Anticommuting sets for the transverse-field Ising model on an infinite chain of linked triangles

Each site has a spin ½ with Pauli matrices X, Y, Z, and a string is a product of these. H is the sum of h over all shifts of the site numbers by multiples of 3. Enclose the ground-state energy per cell, e₀, for
  (a) h = −2Z₁Z₂ − 2Z₁Z₃ − 2Z₂Z₃ − 2Z₃Z₄ − 5X₁ − 5X₂ − 5X₃
  (b) h = 3Z₁Z₂ + 4Z₁Z₃ + Z₂Z₃ + 3Z₃Z₄ − X₁ − 5X₂ − 2X₃
  (c) h = −3Z₁Z₂ − Z₁Z₃ − 2Z₂Z₃ − Z₃Z₄ − 2X₁ − 2X₂ − 5X₃

Bounds are rounded outwards (lower ones down, upper ones up). Percentages come from the rounded numbers as printed.

(a) Giving each term its own lowest eigenvalue, e₀ ≥ −23. After averaging the state over shifts, a string and its shifts have the same mean. These terms anticommute:
  Z₁Z₂ with X₁, X₂
  Z₁Z₃ with X₁, X₃
  Z₂Z₃ with X₂, X₃
  Z₃Z₄ with X₃, X₄
A sum Σ aP of mutually anticommuting strings squares to Σ a², so it is at least −√(Σ a²). Splitting the terms into such groups,
  −5X₁ − 2Z₁Z₂ ≥ −√(25 + 4) = −√29
  −5X₂ − 2Z₂Z₃ ≥ −√(25 + 4) = −√29
  −5X₃ − 2Z₁Z₃ ≥ −√(25 + 4) = −√29
  −2Z₃Z₄ ≥ −2
and e₀ ≥ −2 − 3√29 ≥ −18.1555.

Putting a = ⟨P⟩ gives Σ⟨P⟩² ≤ 1 on any such set. These inequalities can be added with weights, even where the sets overlap. The weighted sets
  2 × {Z₁Z₂, X₁}
  1 × {Z₁Z₂, X₂}
  2 × {Z₁Z₃, X₁}
  1 × {Z₁Z₃, X₃}
  3 × {Z₂Z₃, X₂}
  3 × {Z₃Z₄, X₃}
add up to 3⟨Z₁Z₂⟩² + 3⟨Z₁Z₃⟩² + 3⟨Z₂Z₃⟩² + 3⟨Z₃Z₄⟩² + 4⟨X₁⟩² + 4⟨X₂⟩² + 4⟨X₃⟩² ≤ 12. By Cauchy–Schwarz, with each squared coupling divided by its coefficient in that sum,
  ⟨h⟩² ≤ 12·(4/3 + 4/3 + 4/3 + 4/3 + 25/4 + 25/4 + 25/4) = 289,
so e₀ ≥ −17.

For an upper bound, take the state (unnormalized, with Z = 1 on ↑), repeated every three sites:
  3|↑↑↑⟩ + 2|↑↑↓⟩ + 2|↑↓↑⟩ + 2|↑↓↓⟩ + 2|↓↑↑⟩ + 2|↓↑↓⟩ + 2|↓↓↑⟩ + 3|↓↓↓⟩ on sites 1, 2 and 3, with ⟨X₁⟩ = ⟨X₂⟩ = ⟨X₃⟩ = 20/21, ⟨Z₁⟩ = ⟨Z₃⟩ = 0, ⟨Z₁Z₂⟩ = ⟨Z₁Z₃⟩ = ⟨Z₂Z₃⟩ = 5/21
A term's mean is the product of its parts' means in the blocks. This gives ⟨h⟩ = −2·(5/21) − 2·(5/21) − 2·(5/21) − 5·(20/21) − 5·(20/21) − 5·(20/21) = −110/7 ≤ −15.7142.

Hence −17 ≤ e₀ ≤ −15.7142, a gap of 8.2% of the trial energy's depth below the spectrum's mean (at 0). A ring of 12 sites gives −15.942 (uncertified).

(b) Term by term, e₀ ≥ −19. Grouping the terms,
  −5X₂ + 3Z₁Z₂ ≥ −√(25 + 9) = −√34
  −2X₃ + 4Z₁Z₃ ≥ −√(4 + 16) = −2√5
  −X₄ + 3Z₃Z₄ ≥ −√(1 + 9) = −√10
  Z₂Z₃ ≥ −1
and e₀ ≥ −1 − 2√5 − √10 − √34 ≥ −14.4654.

The weighted sets
  6 × {Z₁Z₂, X₂}
  3 × {Z₁Z₃, X₁}
  2 × {Z₁Z₃, X₃}
  2 × {Z₂Z₃, X₂}
  4 × {Z₃Z₄, X₃}
add up to 6⟨Z₁Z₂⟩² + 5⟨Z₁Z₃⟩² + 2⟨Z₂Z₃⟩² + 4⟨Z₃Z₄⟩² + 3⟨X₁⟩² + 8⟨X₂⟩² + 6⟨X₃⟩² ≤ 17. By Cauchy–Schwarz,
  ⟨h⟩² ≤ 17·(9/6 + 16/5 + 1/2 + 9/4 + 1/3 + 25/8 + 4/6) = 7871/40,
so e₀ ≥ −14.0277.

For an upper bound, take these blocks side by side, repeated every three sites:
  3|↓↑⟩ + 2|↓↓⟩ on sites 1 and 2, with ⟨X₁⟩ = 0, ⟨Z₁⟩ = −1, ⟨X₂⟩ = 12/13, ⟨Z₂⟩ = 5/13, ⟨Z₁Z₂⟩ = −5/13
  6|↑⟩ + |↓⟩ on site 3, with ⟨X₃⟩ = 12/37, ⟨Z₃⟩ = 35/37
This gives ⟨h⟩ = 3·(−5/13) + 4·(−1)·(35/37) + (5/13)·(35/37) + 3·(35/37)·(−1) − 5·(12/13) − 2·(12/37) = −469/37 ≤ −12.6756.

Hence −14.0277 ≤ e₀ ≤ −12.6756, a gap of 11% of the trial energy's depth below the spectrum's mean (at 0). A ring of 12 sites gives −12.756.

(c) Term by term, e₀ ≥ −16. Grouping the terms,
  −2X₁ − Z₁Z₃ ≥ −√(4 + 1) = −√5
  −2X₂ − 3Z₁Z₂ ≥ −√(4 + 9) = −√13
  −5X₃ − 2Z₂Z₃ ≥ −√(25 + 4) = −√29
  −Z₃Z₄ ≥ −1
and e₀ ≥ −1 − √5 − √13 − √29 ≥ −12.2268.

The weighted sets
  3 × {Z₁Z₂, X₁}
  3 × {Z₁Z₂, X₂}
  2 × {Z₁Z₃, X₃}
  4 × {Z₂Z₃, X₃}
  2 × {Z₃Z₄, X₃}
add up to 6⟨Z₁Z₂⟩² + 2⟨Z₁Z₃⟩² + 4⟨Z₂Z₃⟩² + 2⟨Z₃Z₄⟩² + 3⟨X₁⟩² + 3⟨X₂⟩² + 8⟨X₃⟩² ≤ 14. By Cauchy–Schwarz,
  ⟨h⟩² ≤ 14·(9/6 + 1/2 + 4/4 + 1/2 + 4/3 + 4/3 + 25/8) = 1561/12,
so e₀ ≥ −11.4055.

For an upper bound, take the state, repeated every three sites:
  7|↑↑↑⟩ + 4|↑↑↓⟩ + 2|↑↓↑⟩ + 2|↑↓↓⟩ + 2|↓↑↑⟩ + 2|↓↑↓⟩ + 2|↓↓↑⟩ + 3|↓↓↓⟩ on sites 1, 2 and 3, with ⟨X₁⟩ = ⟨X₂⟩ = 32/47, ⟨Z₁⟩ = 26/47, ⟨X₃⟩ = 42/47, ⟨Z₃⟩ = 14/47, ⟨Z₁Z₂⟩ = 31/47, ⟨Z₁Z₃⟩ = ⟨Z₂Z₃⟩ = 19/47
This gives ⟨h⟩ = −3·(31/47) − 19/47 − 2·(19/47) − (14/47)·(26/47) − 2·(32/47) − 2·(32/47) − 5·(42/47) ≤ −10.5477.

Hence −11.4055 ≤ e₀ ≤ −10.5477, a gap of 8.1% of the trial energy's depth below the spectrum's mean (at 0). A ring of 12 sites gives −10.709.